Four bosons in a triple well, in one dimension

Four bosons (ħ = m = 1) move in the continuum on the whole line, in the potential v(x) = −5 exp(−(x + 2.5)²/0.5625) − 5.5 exp(−x²/0.5625) − 5.5 exp(−(x − 2.5)²/0.5625). They have the Gaussian repulsion w(r) = 2 exp(−4r²). E is the lowest level, and E′ the second level.

Bounds, including those on v, orbital energies and Onsager's cost, are rounded outwards (lower ones down, upper ones up). Gaps come from the printed numbers.

Cutting the line at ±6 with Neumann conditions can only lower E, and v ≥ −0.001 outside. With one, two, three or four particles out there, their repulsion dropped and the rest bounded as below, the energy is at least −10.510 − 0.001 = −10.511, −7.273 − 2 × 0.001 = −7.275, −3.672 − 3 × 0.001 = −3.675 or −4 × 0.001 = −0.004. So a lower bound for |x| < 6 holds on the whole line, up to −10.511.

Inside the cuts, orbitals 1 to 3 have energies of at least −3.672, −3.596, −3.229. Dropping w gives E ≥ −4 × 3.672 = −14.688.

Onsager: w is positive definite, so the four particles with countercharges 0.6, 0.9 and 0.8 at −2.5, 0 and 2.5 have energy ≥ 0, self-terms included. In place of their repulsion, v gains 0.6w(|x + 2.5|) + 0.9w(|x|) + 0.8w(|x − 2.5|), at a cost of ½(4 + 0.6² + 0.9² + 0.8²)w(0) + 1.26w(2.5) + 0.48w(5) ≤ 5.811. The new levels inside the cuts give E ≥ −4 × 2.644 − 5.811 = −16.387, worse than dropping w.

A preliminary trial state gives E ≤ −13.24. Bazley's inequality w ≥ P[P(w + c)⁻¹P]⁻¹P − c holds for any projection P and shift c > 0. If P keeps the orbital products with energy under the cutoff −13.24 + 6c, all others stay at or above −13.24, and a finite matrix gives the bound. Projected singly, the pairs in the orbitals (1,1,1,1), even or odd under exchange, would trade means for harmonic means:
pair | number | ⟨w⟩ | 1/⟨1/(w + 0.2)⟩ − 0.2
(1,1) even | 6 | 0.516 | 0.109
First order is about −14.688 + 6 × 0.516 ≈ −11.592. The cutoff −12.04 keeps 15 states and gives −13.747. The best trial state's main configurations in the first eight orbitals have these uncertified weights.
orbitals | energy | in that matrix's lowest state | in the best trial state
(1,1,1,3) | −3 × 3.672 − 3.229 = −14.245 | 0.6622 | 0.7217
(1,2,2,3) | −3.672 − 2 × 3.596 − 3.229 = −14.093 | 0.1581 | 0.1973
(1,1,1,1) | −4 × 3.672 = −14.688 | 0.1225 | 0.0346
(1,1,2,3) | −2 × 3.672 − 3.596 − 3.229 = −14.169 | 0.0089 | 0.0087
(1,1,2,2) | −2 × 3.672 − 2 × 3.596 = −14.536 | 0.0322 | 0.0084
(1,2,2,2) | −3.672 − 3 × 3.596 = −14.460 | 0.0043 | 0.0056
(1,1,1,2) | −3 × 3.672 − 3.596 = −14.612 | 0.0027 | 0.0042
all others | – | 0.0091 | 0.0195

Rayleigh–Ritz with walls at ±6 gives upper bounds, and gaps are relative to w's effect, 1.43.
c | cutoff | Neumann states | lower | upper | gap | time
0.2 | −12.04 | 15 | −13.75 | −13.18 | 40% | 40 ms
0.5 | −10.24 | 57 | −13.56 | −13.19 | 26% | 40 ms
1 | −7.24 | 170 | −13.39 | −13.24 | 10% | 70 ms
2 | −1.24 | 928 | −13.295 | −13.258 | 2.6% | 0.50 s
At the fixed cutoff −7.24, c = 0.05 gives −13.77, c = 0.5 gives −13.46, c = 1 gives −13.39 and c = 1.1 gives only the omitted states' −7.24 − 6 × 1.1 = −13.84. Altogether −13.295 ≤ E ≤ −13.258.

The same method encloses the other states.
state | bound without w (inside the cuts) | main orbitals and weight | lower | upper | minus E
second level | −14.612 | (2,2,2,3), 63% | −13.087 | −13.047 | [0.171, 0.248]
third level | −14.536 | (1,1,3,3), 55% | −12.767 | −12.729 | [0.491, 0.566]

Other repulsions give:
w | E | E′ − E
0.2 exp(−4r²) | [−14.4291, −14.4261] | [0.1734, 0.1803]
0.5 exp(−4r²) | [−14.112, −14.096] | [0.1303, 0.1553]
exp(−4r²) | [−13.761, −13.734] | [0.125, 0.188]
3 exp(−4r²) | [−12.94, −12.82] | [0.11, 0.37]